First stop band for sound in a laminate of three layers

Longitudinal waves cross an infinite laminate of period 1, obeying −(p u′)′ = λ w u with λ = (2πν)². Its layers have thicknesses d = 0.2, 0.6 and 0.2, moduli p = 1, 4 and 4, and densities w = 8, 12 and 3. Bound the frequencies ν₁ and ν₂ at the edges of the first gap.

Bounds are rounded outwards (lower ones down, upper ones up). Percentages come from the printed numbers, and those after “at least” are rounded down.

The edges are the two lowest antiperiodic eigenvalues λⱼ = 1/xⱼ, and by Hadamard's theorem the period's transfer matrix has (2 + tr T)/4 = Π(1 − λxⱼ). A layer with r = d/p, m = wd and φ² = λrm multiplies (u, pu′) by [[cos φ, r sin φ/φ], [−λm sin φ/φ, cos φ]]. The running product T is a power series with exact rational coefficients, shown here cut short and rounded:

through layer | r | m | T₁₁ | T₁₂ | T₂₁ | T₂₂
1 | 0.2 | 1.6 | 1 − 0.16λ + 0.0042667λ² | 0.2 − 0.010667λ | −1.6λ + 0.085333λ² | 1 − 0.16λ + 0.0042667λ²
2 | 0.15 | 7.2 | 1 − 0.94λ + 0.19527λ² | 0.35 − 0.16967λ | −8.8λ + 3.3973λ² | 1 − 2.14λ + 0.47527λ²
3 | 0.05 | 0.6 | 1 − 1.395λ + 0.38147λ² | 0.4 − 0.28217λ | −9.4λ + 4.0963λ² | 1 − 2.365λ + 0.61025λ²

The full, unrounded product has
(2 + tr T)/4 ≈ 1 − 0.94 λ + 0.2479313 λ² − 0.02602072 λ³ + 0.001464539 λ⁴ − 5.134307×10⁻⁵ λ⁵ + …

The xⱼ are the Green's operator's eigenvalues, all positive, and Newton's identities give its traces sₙ = Σ xⱼⁿ:
s₁ = Σr Σm/4 = 0.4×9.4/4 = 0.94
s₂ ≈ 0.94 s₁ − 0.2479313 × 2 ≈ 0.3877374
s₃ ≈ 0.94 s₂ − 0.2479313 s₁ + 0.02602072 × 3 ≈ 0.2094799
s₄ ≈ 0.94 s₃ − 0.2479313 s₂ + 0.02602072 s₁ − 0.001464539 × 4 ≈ 0.1193802
s₅ ≈ 0.94 s₄ − 0.2479313 s₃ + 0.02602072 s₂ − 0.001464539 s₁ + 5.134307×10⁻⁵ × 5 ≈ 0.06925002

Since x₁ ≤ s₁, ν₁ ≥ 0.164 (Lyapunov, Krein). The ratio sₙ/sₙ₋₁ bounds x₁ from below, being a weighted mean of the xⱼ. Likewise the roots of (s₃ − xs₂)(s₅ − xs₄) = (s₄ − xs₃)² are Ritz values, and bound x₁ and x₂ from below. From these s₂ to s₅, x² − 0.765923x + 0.105910 ≈ 0, so x₁ ≥ 0.58482 and x₂ ≥ 0.181. Each leaves less of s₅ for the other: x₁⁵ + x₂⁵ ≤ s₅, with x₂ ≤ x₁, gives x₁ ≤ 0.58593 and x₂ ≤ 0.243. The exact traces confirm all four. Without rounding, in terms of ν = 1/(2π√x), and ending at other traces, against a true gap of about 0.14425 (uncertified, from the roots of 2 + tr T):

last trace | ν₁ | ν₂ | share of the gap proved
1 | ≥ 0.164 | ≥ 0.232 | none
2 | [0.201, 0.248] | ≥ 0.239 | none
3 | [0.206, 0.217] | ≥ 0.260 | 29.8%
4 | [0.2076, 0.2098] | [0.284, 0.532] | 51.4%
5 | [0.20792, 0.20812] | [0.323, 0.374] | 79.6%
6 | [0.207966, 0.207980] | [0.344, 0.356] | 94.3%
7 | [0.2079700, 0.2079709] | [0.3507, 0.3529] | 98.9%
8 | [0.2079702, 0.2079704] | [0.35195, 0.35233] | 99.8%
9 | [0.2079702, 0.2079703] | [0.352172, 0.352241] | 99.97%

Nine traces take 39 ms and forbid 0.2079703 < ν < 0.352172, a band 51% as wide as its central frequency. By their upper bounds, the two edges supply at least 62% and 21% of s₁, and 95% and 4.0% of s₃. The travel time is Σ√(rm) ≈ 0.566 + 1.04 + 0.173, so Bragg's condition gives ν ≈ 0.281, inside the gap.